Bounds on ground-state correlations in the Hubbard model on the zigzag ladder at n = 3/2

Spin-½ electrons move on an infinite one-dimensional lattice. The bonds are of two types:
  α (first neighbours): j–(j+1), with t = 1
  β (second neighbours): j–(j+2), with t = 0.3
Each site has four bonds.

  H = −Σ_bonds t T_ij + Σ_sites U d_i,

with T_ij = Σ_σ (c†_iσ c_jσ + h.c.), n_i = n_i↑ + n_i↓ and d_i = n_i↑ n_i↓. Here U = 16. There are n = 3/2 electrons per site, and e is the ground-state energy per site. What can be proved about ⟨d_0⟩ and ⟨S_0·S_2⟩, with S_i the spin at i, and about other local means, in any ground state averaged over the translations and point symmetries of H?

Bounds and proved ranges are rounded outwards (lower ends down, upper ends up), and a tiny safety margin can shift even round values. Percentages and ratios come from the printed numbers.

Averaging also over spin rotations changes none of the means bounded here. The state's expectation values (moments) have the given density, and obey four more kinds of constraint. Minimizing and maximizing a mean over all symmetric moments that do so is a semidefinite program, whose dual certifies the range.

Positivity: ⟨O†O⟩ ≥ 0 for every O on one bond, and for all linear combinations of the following. Operators are taken from windows: those of radius 0 and 1, counted in bonds, around the sites 0 1 2 3 hold 4 and 8 sites. The largest supplies c_i; b_i. That of radius 0 supplies S_i; {n_i, n_i²}; c_i c_i; c†_i c_j; c_i c_j; ñ_i c_j; S_i c_j; c†_i c_j c_j; S_i S_j; c†_i c_j c_k; S_i c_l. Here a pair i, j is a bond; a triple i, j, k is any three connected sites; l is two bonds from i; ñ_i = n_i − 1; b_iσ = (2n_i,−σ − 1)c_iσ. Adjoints and all spin components are included. Positivity is also imposed for all O on the sites 0 1 2, 0 1 3 and 0 2 4. These involve 362 moments and give e ≥ 7.3369.

Energy: a ground state lies below every trial state. Uncorrelated sites, filled at random so as to minimize just the on-site terms, have energy 8. A Hartree–Fock state (local spins up to 0.25, a net spin of 0.25 per site) gives e ≤ 7.3634. Matrix-product states of bond dimension 16 and 40 give e ≤ 7.3635 and 7.3634, the last with Sᶻ = 1/4 per cell. So the moments' energy is held below 7.3634.

Stationarity: ⟨[H, O]⟩ = 0 for every number-conserving O. A search among O of low degree gave 14 independent equations with no new moments. Examples follow. We write P_ij = c†_i↑ c†_i↓ c_j↓ c_j↑ + h.c., X_ij = Σ_σ (c†_iσ c_jσ + h.c.) n_i,−σ, Y_ij = Σ_σ (c†_iσ c_jσ + h.c.)(n_i,−σ − n_j,−σ)², S_ij = ½ c†_i σ c_j + h.c. (σ being the Pauli matrices) and R_kij = c†_k↑ c†_k↓ (c_i↓ c_j↑ + c_j↓ c_i↑) + h.c.
O = Σ_σ n_i,−σ c†_iσ c_jσ − h.c., with i = 4, j = 2, gives after merging equivalent terms
  1.2⟨d_2⟩ + ⟨X_23⟩ − 0.3⟨n_2 n_4⟩ + 1.2⟨S_2·S_4⟩ + 0.6⟨P_24⟩ + 8⟨Y_24⟩ + ⟨X_14⟩ + 0.3⟨X_04⟩ − 0.5⟨n_2 T_34⟩ + 2⟨S_2·S_34⟩ + ⟨R_234⟩ − 0.5⟨n_4 T_25⟩ + 2⟨S_4·S_25⟩ + ⟨R_425⟩ − 0.15⟨n_4 T_26⟩ + 0.6⟨S_4·S_26⟩ + 0.3⟨R_426⟩ = 0.
Without stationarity, the moments found at the lowest and highest ⟨d_0⟩ make it 0.03 and −0.25.
O = Σ_σ n_i,−σ c†_iσ c_jσ − h.c., with i = 3, j = 2, gives after merging equivalent terms
  4⟨d_2⟩ − ⟨n_2 n_3⟩ + 4⟨S_2·S_3⟩ + 2⟨P_23⟩ + 0.3⟨X_23⟩ + 8⟨Y_23⟩ + ⟨X_13⟩ + 0.3⟨X_03⟩ − 0.15⟨n_1 T_23⟩ − 0.5⟨n_2 T_13⟩ + 0.6⟨S_1·S_23⟩ + 2⟨S_2·S_13⟩ + 0.3⟨R_123⟩ + ⟨R_213⟩ − 0.15⟨n_3 T_25⟩ + 0.6⟨S_3·S_25⟩ + 0.3⟨R_325⟩ = 0.
Without stationarity, the moments found at the lowest and highest ⟨d_0⟩ make it −0.07 and 0.24.

Stability: the state is a ground state of H − μN for some chemical potential μ, so ⟨O†[H − μN, O]⟩ ≥ 0. This is imposed for linear combinations of one-site operators from the window of radius 0. Since μ is unknown, they have to conserve N. For Hermitian O it is the sum rule ⟨[O, [H, O]]⟩ ≥ 0:
  O = d_0 gives 2⟨X_01⟩ + 0.6⟨X_02⟩ ≥ 0;
  O = n_0 gives 2⟨T_01⟩ + 0.6⟨T_02⟩ ≥ 0.

The table has the proved ranges as constraints are added, and then as some are weakened again.
constraints | ⟨d_0⟩ | ⟨S_0·S_2⟩ | seconds
single bonds and energy | 0.4999 to 0.5415 | −0.376 to 0.126 | 0.1
positivity and energy | 0.4999 to 0.5023 | −0.085 to 0.078 | 3
+ stationarity | 0.4999 to 0.5017 | −0.082 to 0.068 | 3
+ stability | 0.4999 to 0.5017 | −0.082 to 0.068 | 3
no energy ceiling | 0.4999 to 0.7501 | −0.249 to 0.126 | 2
no energy ceiling and no stability | 0.4999 to 0.7501 | −0.249 to 0.126 | 2
For ⟨S_0·S_2⟩, stationarity narrows the range by 8.0%. With no ceiling it is 2.5 times as wide.

With all constraints, the proved ranges are these, beside uncertified values.
mean | bonds apart | proved range | best trial state
⟨d_0⟩ | 0 | 0.4999 to 0.5017 | 0.5000
⟨T_02⟩ | 1 | −0.206 to 0.189 | 0.000
⟨T_01⟩ | 1 | 0.581 to 0.706 | 0.637
⟨T_03⟩ | 2 | −0.520 to −0.004 | −0.212
⟨S_0·S_2⟩ | 1 | −0.082 to 0.068 | 0.063
⟨S_0·S_1⟩ | 1 | −0.021 to 0.044 | 0.037
⟨S_0·S_3⟩ | 2 | −0.147 to 0.074 | 0.060
⟨n_0 n_1⟩ | 1 | 2.116 to 2.177 | 2.149
⟨n_0 n_2⟩ | 1 | 2.212 to 2.283 | 2.250
⟨n_0 n_3⟩ | 2 | 2.114 to 2.311 | 2.239
⟨P_02⟩ | 1 | −0.0031 to 0.0031 | 0.0000
⟨P_01⟩ | 1 | −0.0029 to 0.0029 | 0.0000
⟨P_03⟩ | 2 | −0.0032 to 0.0033 | 0.0000

The sign of the spin correlation is left open for ⟨S_0·S_2⟩, ⟨S_0·S_1⟩ and ⟨S_0·S_3⟩. The ranges prove, for instance, ⟨n_0 n_2⟩ > ⟨n_0 n_1⟩. The energy itself is known to 4.2% of the 0.6366 gained over the uncorrelated sites: 7.3369 ≤ e ≤ 7.3634.